Magnetization curves of an Ising model on the AlB₂-type lattice, with J₁, J₂ and J₃

The infinite AlB₂-type lattice consists of the integer points (x, y, z) with z even and x − y divisible by 3 (type A), or z odd and x − y not divisible by 3 (type B), with metric R² = 2x² + 2xy + 2y² + z². Each site has a spin σ = ±1, and H = Σ J σᵢσⱼ, counting each pair once, with couplings labelled by symmetry class.

class | R² | example | pairs per site
1 | 2 | (1,0,1) to (0,1,1), B–B | 1
2 | 3 | (0,0,0) to (1,0,1), A–B | 4
3 | 4 | (1,0,−1) to (1,0,1), B–B | 2/3

Bound the least energy per site E₀ at each magnetization M from 0 to 1, for (J₁, J₂, J₃) = (8, 5, 4), (−5, 2, 2) and (20, 9, −3).

With spatial averages M = ⟨σ⟩ and C = ⟨σᵢσⱼ⟩, the energy per site is E = J₁C₁ + 4J₂C₂ + (2/3)J₃C₃. An inequality that holds in every state of a small cluster can be averaged over all the cluster's symmetry images. That makes it a linear constraint on these moments in any configuration, periodic or not. Below, a, b, c, … are the values on a cluster's sites, in order, and brackets give the classes of their pairs. Coexisting domains of two structures attain the chord between their points (M, E). Kanamori's method proves a chord to be E₀ by writing E minus the chord as a sum of nonnegative terms. Overall M = (M_A + 2M_B)/3.

For (8, 5, 4), E = 8C₁ + 20C₂ + (8/3)C₃. A search of periodic cells suggests these structures, with moments (M_A, M_B, C₁, C₂, C₃):
I: σ = +1 only where 4x − 4y + 3z ≡ 1, 11 mod 12 (6-site cell); (−1, 0, −1, 0, −1); M = −1/3, E = −32/3
II: σ = −1 only where 4x − 4y + 3z ≡ 1, 11 mod 12 (6-site cell); (1, 0, −1, 0, −1); M = 1/3, E = −32/3
III: σ = +1 everywhere; (1, 1, 1, 1, 1); M = 1, E = 92/3

On the triangle a (1,0,−1), b (0,0,0), c (1,0,1) [types BAB; ab, bc in class 2; ac in 3], ⟨(a+b+c)²⟩ = 3 + 4C₂ + 2C₃ ≥ 1, as the sum is odd, so L₁ = 1 + 2C₂ + C₃ ≥ 0.
On the triangle a (0,0,0), b (1,0,1), c (0,1,1) [types ABB; bc in 1; ab, ac in 2], (a+b+c)² ≥ 1 gives L₂ = 1 + C₁ + 2C₂ ≥ 0.
Chord I–II is exact, as E + 32/3 = (8/3)L₁ + (22/3)L₂ + (2/3)(1 + C₁) ≥ 0.
On (0,0,0), (1,0,1) [types AB; in class 2], L₃ = ⟨(1−a)(1−b)⟩ = 1 − M_A − M_B + C₂ ≥ 0.
On (1,0,−1), (1,0,1) [types BB; in class 3], L₄ = ⟨(1−a)(1−b)⟩ = 1 − 2M_B + C₃ ≥ 0.
On (1,0,1), (0,1,1) [types BB; in class 1], L₅ = ⟨(1−a)(1−b)⟩ = 1 − 2M_B + C₁ ≥ 0.
Chord II–III is exact, as E − (62M − 94/3) = 20L₃ + (8/3)L₄ + 8L₅ + (2/3)(1 − M_A) ≥ 0.

So in a field, with energy E − hM, M = 1/3 for 0 < h < 62 and M = 1 for h > 62. A linear program at fixed M also bounds E₀, starting from the range that the one-site moments leave each term alone (Fréchet's inequalities). At the M of II these already give E₀ ≥ −32/3, which it attains. The L add nothing there.

For (−5, 2, 2), E = −5C₁ + 8C₂ + (4/3)C₃. The candidates are:
IV: σ = +1 on type A and σ = −1 on type B; (1, −1, 1, −1, 1); M = −1/3, E = −35/3
V: σ = −1 on type A and σ = +1 on type B; (−1, 1, 1, −1, 1); M = 1/3, E = −35/3
III: M = 1, E = 13/3

Chord IV–V is exact, as E + 35/3 = (4/3)L₁ + 5(1 − C₁) + (16/3)(1 + C₂) ≥ 0.
Chord V–III is exact, as E − (24M − 59/3) = 8L₃ + (4/3)L₄ + (16/3)(1 − M_B) + 5(1 − C₁) ≥ 0.
So M = 1/3 for 0 < h < 24 and M = 1 for h > 24.

For (20, 9, −3), E = 20C₁ + 36C₂ − 2C₃. The candidates are:
VI: σ = +1 only where x − y ≡ 2 mod 3 (3-site cell); (−1, 0, −1, 0, 1); M = −1/3, E = −22
VII: σ = −1 only where x − y ≡ 1 mod 3 (3-site cell); (1, 0, −1, 0, 1); M = 1/3, E = −22
III: M = 1, E = 54

Chord VI–VII is exact, as E + 22 = 18L₂ + 2(1 + C₁) + 2(1 − C₃) ≥ 0.
Chord VII–III is exact, as E − (114M − 60) = 36L₃ + 20L₅ + 2(1 − M_A) + 2(1 − C₃) ≥ 0.
So M = 1/3 for 0 < h < 114 and M = 1 for h > 114.

The searches whose results were kept took under 0.01 s, with candidate clusters and inequalities already listed.